A spin glass with local fields on the diamond lattice, repeating every 24 sites

The infinite diamond lattice has sites (0,0,0), (1,1,1), repeated with periods (2,2,0), (2,0,2) and (0,2,2), with metric R² = x² + y² + z². Spins σ = ±1 have H = −Σ J σσ′ − Σ η σ, with bonds on the pairs at R² = 3. The couplings have periods (6,6,0), (4,0,4) and (0,4,4). A cell's sites are a (0,0,0), b (2,2,0), c (4,4,0), d (1,1,1), e (3,3,1), f (5,5,1), g (2,0,2), h (0,2,2), i (4,2,2), j (2,4,2), k (6,4,2), l (4,6,2), m (3,1,3), n (1,3,3), o (5,3,3), p (3,5,3), q (7,5,3), r (5,7,3), s (2,2,4), t (4,4,4), u (6,6,4), v (3,3,5), w (5,5,5), x (7,7,5). Two letters name a bond, which may cross into the next cell. Unless listed, J = 1 and η = 0.

Sample 1: J = −1 on am, bp, cf, jw, sv; η = −1 on c, d, m, x; η = 1 on h, r; η = −2 on b, e, s; η = 2 on w.
Sample 2: J = −1 on an, ce, dh, fl, hr, im, ot, sv; η = 1 on p, w; η = −2 on a, f, r, u; η = 2 on n, t.
Sample 3: J = −1 on bd, cf, hr, hv, iw; η = −1 on b, l; η = 1 on j; η = −2 on t; η = 2 on d, e, q, w.
Sample 4: J = −1 on af, dh, jp, kq; η = −1 on m, v; η = 1 on a, d, i, k, q; η = −2 on o; η = 2 on b, f, g, l, x.

Bound each sample's ground-state energy per cell, E₀, over all configurations of the infinite lattice.

Per cell, E = −S + 2W, where S is the sum of the strengths |J| and |η|, and W is that sum over the broken (positive) terms. A loop with a negative product of J, or a path [a…b] with a negative product of J and its two end fields, must break one of these terms. If such loops and paths are weighted so that those through each term add to at most its strength, their total weight is at most W. Those tried here repeat no letter, paths have at most 6 terms, and loops must close in the infinite lattice.

Sample 1 has S = 62. Its shortest candidates have 3 terms ([cr], [dh]), and the best weights give W ≥ 2. Breaking cr, dh in every cell would pay for these, but gives [dam] no break. Allowing up to 4, 5, 6 terms (13, 51, 180 candidates) gives 5, 7, 9.
The certificate puts weight 1 on [cr], [dh], [wux], [bpje], [mans], [smiw], ceiokf, gqkxsv, hnjwtv. So E₀ ≥ −62 + 2·9 = −44.
Setting σ = −1 on the whole cell breaks am, bp, cf, jw, sv, h, r, w (a single letter is a field), so W = 9 and E₀ = −44. The shortest loops and paths proved 22% of W. A ground state can break terms with spare strength only at zero density, and here these are ad, af, bd, be, bo, cq, dg, fl, gm, hr, lp, lr, lx, ot, pt, qu, ru, b, e.

Sample 2 has S = 62. Its shortest candidate has 3 terms ([uw]), and the best weights give W ≥ 1. Breaking uw in every cell would pay for it, but gives [flr] no break. Allowing up to 4, 5, 6 terms (5, 21, 97 candidates) gives 2, 6, 8.
The certificate puts weight 1 on [uw], [adbp], [amsn], [flxu], [rlpt], bejwto, ceiokf, gqkxsv. So E₀ ≥ −62 + 2·8 = −46.
Setting σ = +1 only on e, h, i, j, n, p, t, v, w breaks be, bp, fl, gv, io, lp, ns, uw, so W = 8 and E₀ = −46. The shortest loops and paths proved 13% of W. Strength is spare on af, an, cq, cr, dg, dh, gm, hn, hr, hv, im, iw, jn, jp, qu, ru, tv, f, n, r, t.

Sample 3 has S = 61. Its shortest candidates have 3 terms ([be], [tw]), and the best weights give W ≥ 2. Breaking be, tw in every cell would pay for these, but gives [bpj] no break. Allowing up to 4, 5, 6 terms (9, 44, 112 candidates) gives 4, 6, 9.
The certificate puts weight 1 on [be], [tw], [eiw], [lrcq], [qkot], adhvsm, bdgvtp, cejplf, hnsxur. So E₀ ≥ −61 + 2·9 = −43.
Setting σ = +1 on the whole cell breaks bd, cf, hr, hv, iw, b, l, t, so W = 9 and E₀ = −43. The shortest loops and paths proved 22% of W. Strength is spare on af, an, bo, fk, gm, gq, im, io, jn, jw, kx, lx, qu, uw, d, j.

Sample 4 has S = 67. Its shortest candidates have 3 terms ([af], [am], [bo], [gm], [gv], [im], [io], [ko], [kq]), and the best weights give W ≥ 6. Breaking bo, gv, io, a, k, m in every cell would pay for these, but gives [daf] no break. Allowing up to 4, 5, 6 terms (25, 88, 258 candidates) gives 6, 7, 8.
The certificate puts weight 1 on [af], [bo], [gv], [gm], [io], [kq], [dhrl], jplxuw. So E₀ ≥ −67 + 2·8 = −51.
Setting σ = +1 on the whole cell breaks af, dh, jp, kq, m, o, v, so W = 8 and E₀ = −51. The shortest loops and paths proved 75% of W.

All this took 0.4 s, with the cell's loops and paths already listed.